Two-sided bounds for a Dirac particle in the Hulthén potential

In the continuum in three dimensions (ħ = c = 1, unit mass), the radial Dirac equations are G′ + κG/r = (1 + E − V)F and F′ − κF/r = (1 − E + V)G, with V = −0.03/(e^(0.05r) − 1). The less singular solution is taken at r = 0. Bound the lowest level above −1 for κ = −1 (1s1/2), κ = −2 (2p3/2) and κ = 1 (2p1/2). Errors are relative to the binding energy 1 − E.

Bounds are rounded outwards (lower ones down, upper ones up). Errors come from the printed numbers.

Eliminating F shows that Q = ∫[(G′ + κG/r)²/(1 + E − V) + (1 − E + V)G²] dr vanishes on an eigenfunction. Its denominator is positive for E > −1, as V ≤ 0. Completing the square with any guess y(r) for −F/G gives Q ≥ ∫(1 + y²)(L − E)G² dr, where L = V + (1 − y² + y′ − 2κy/r)/(1 + y²). So E ≥ inf L. Since Q falls as E rises, any G with Q < 0 at a trial energy under 1 puts a level below it (Talman's minimax). Averages are taken in G². From a simple start, and with coefficients from convex optimization, each step adds the term that does best and can be rounded and proved in interval arithmetic, with near ties going to the shorter formula. A few of the others, picked by rank, are compared with it, using unrounded and uncertified optima. The tables give L at a few radii, the lower bound's error, and the time to round and prove it. Errors are measured from the middle of a validated node count's interval.

Take κ = −1 (1s1/2). As V ≥ −0.6/r, E ≥ √(1 − 0.6²) ≥ 0.800 (8.0%).
1. With y = 1/3, L = V + (8/9 + 2/(3r))/(10/9) ≥ 0.8, tightest at r = ∞.
2. Adding r/(10 + r) removes 93% of the error. That gain would be 99% as large with e^(−0.1r) and 19% with r/√(0.04 + r²). With y = 0.335 − 0.015r/(10 + r), y′ + 2y/r = 0.67/r − 0.03(15 + r)/(10 + r)² and L ≥ 0.81377, tightest at r ≈ 1.3.
3. Adding r e^(−0.1r) removes 98% of the error. That gain would be 99% as large with e^(−0.2r) and 27% with r/(0.5 + r). With y = 0.333336 − 0.014r/(10 + r) + 0.001267r e^(−0.1r), y′ + 2y/r = 0.666672/r − 0.028(15 + r)/(10 + r)² + 0.0001267(30 − r)e^(−0.1r) and L ≥ 0.814713, tightest at r ≈ 0.33 and 2.3.
A node count gives 0.81472915 < E < 0.81472916.
step | L(0.3) | L(0.89) | L(1.9) | L(3.5) | L(6) | error | time
1 | 0.815 | 0.815 | 0.815 | 0.815 | 0.814 | 8.0% | 10 ms
2 | 0.81826 | 0.81399 | 0.81404 | 0.81530 | 0.81703 | 0.52% | 60 ms
3 | 0.814713 | 0.814717 | 0.814714 | 0.814729 | 0.814911 | 0.0087% | 0.2 s
G = r e^(−0.72r) has ⟨V⟩ ≈ −0.417260 and ⟨0.72²/(1.8193 − V)⟩ ≈ 0.236504, whose sum is below −0.1807, so E ≤ 0.8193 (2.5%). G = r^0.8 e^(−0.599r) has ⟨V⟩ ≈ −0.4345211553 and ⟨(0.2/r + 0.599)²/(1.81473 − V)⟩ ≈ 0.2492503353, whose sum is below −0.18527, so E ≤ 0.81473 (0.00046%). The Schrödinger equation gives about 0.8347, rest mass included, which these bounds exclude even without the node count.

Take κ = −2 (2p3/2). As V ≥ −0.6/r, E ≥ √(1 − (0.6/2)²) ≥ 0.9539 (44%).
1. With y = 0.154, L = V + (0.976284 + 0.616/r)/1.023716 ≥ 0.9536, tightest at r = ∞.
2. Adding r/(20 + r) removes 95% of the error. That gain would be 98% as large with e^(−0.05r). With y = 0.16 − 0.031r/(20 + r), y′ + 4y/r = 0.64/r − 0.124(25 + r)/(20 + r)² and L ≥ 0.96726, tightest at r ≈ 6.1 and ∞.
3. Adding r e^(−0.05r) removes 97% of the error. That gain would be 99% as large with e^(−0.1r). With y = 0.15357 − 0.026r/(20 + r) + 0.001047r e^(−0.05r), y′ + 4y/r = 0.61428/r − 0.104(25 + r)/(20 + r)² + 0.00005235(100 − r)e^(−0.05r) and L ≥ 0.967912, tightest at r ≈ 8.5.
A node count gives 0.967933629 < E < 0.967933631.
step | L(2) | L(4.5) | L(7.6) | L(12) | L(20) | error | time
1 | 0.9693 | 0.9685 | 0.9679 | 0.9673 | 0.9663 | 45% | 20 ms
2 | 0.97206 | 0.96755 | 0.96739 | 0.96823 | 0.96956 | 2.1% | 60 ms
3 | 0.967916 | 0.967925 | 0.967914 | 0.967939 | 0.968215 | 0.067% | 0.2 s
G = r² e^(−0.31r) has ⟨V⟩ ≈ −0.07900353 and ⟨0.31²/(1.967974 − V)⟩ ≈ 0.04697684, whose sum is below −0.032026, so E ≤ 0.967974 (0.13%). G = r^1.9 e^(−0.295r) has ⟨V⟩ ≈ −0.0791700983 and ⟨(0.1/r + 0.295)²/(1.9679342 − V)⟩ ≈ 0.0471042559, whose sum is below −0.0320658, so E ≤ 0.9679342 (0.0018%).

Take κ = 1 (2p1/2).
1. With y = −1.3 + 1.457r/(1 + r), y′ − 2y/r = 2.6/r − 1.457(1 + 2r)/(1 + r)² and L ≥ 0.9517, tightest at r ≈ 3.4 and ∞.
2. Adding 1/(2 + r) removes 88% of the error. That gain would be 95% as large with r/(5 + r). With y = −3.1 + 3.24r/(1 + r) + 2.046/(2 + r), y′ − 2y/r = 6.2/r − 3.24(1 + 2r)/(1 + r)² − 2.046(4 + 3r)/(r(2 + r)²) and L ≥ 0.9615, tightest at r ≈ 6.1 and ∞.
3. Adding r/√(4 + r²) removes 65% of the error. That gain would be 89% as large with r e^(−0.05r). With y = −4.4 + 4.925r/(1 + r) + 3.81/(2 + r) − 0.3866r/√(4 + r²), y′ − 2y/r = 8.8/r − 4.925(1 + 2r)/(1 + r)² − 3.81(4 + 3r)/(r(2 + r)²) + 0.7732(2 + r²)/(4 + r²)^(3/2) and L ≥ 0.96235, tightest at r ≈ 2.5 and 6.5.
A node count gives 0.9628169 < E < 0.9628170.
step | L(1) | L(3.6) | L(6.5) | L(11) | L(20) | error | time
1 | 1.0586 | 0.9518 | 0.9564 | 0.9602 | 0.9619 | 30% | 80 ms
2 | 0.9678 | 0.9626 | 0.9616 | 0.9630 | 0.9655 | 3.5% | 0.2 s
3 | 0.96454 | 0.96256 | 0.96236 | 0.96318 | 0.96538 | 1.3% | 0.5 s
G = r² e^(−0.36r) has ⟨V⟩ ≈ −0.0938651 and ⟨(3/r − 0.36)²/(1.96379 − V)⟩ ≈ 0.0576540, whose sum is below −0.03621, so E ≤ 0.96379 (2.6%). G = r^1.55 e^(−0.286r) has ⟨V⟩ ≈ −0.09660214 and ⟨(2.55/r − 0.286)²/(1.962914 − V)⟩ ≈ 0.05951607, whose sum is below −0.037086, so E ≤ 0.962914 (0.26%).

Without the node counts, the best bounds above put E(−2) − E(−1) between 0.153182 and 0.153222, and E(1) − E(−2) between −0.00559 and −0.00499, which fixes the sign of this spin–orbit splitting.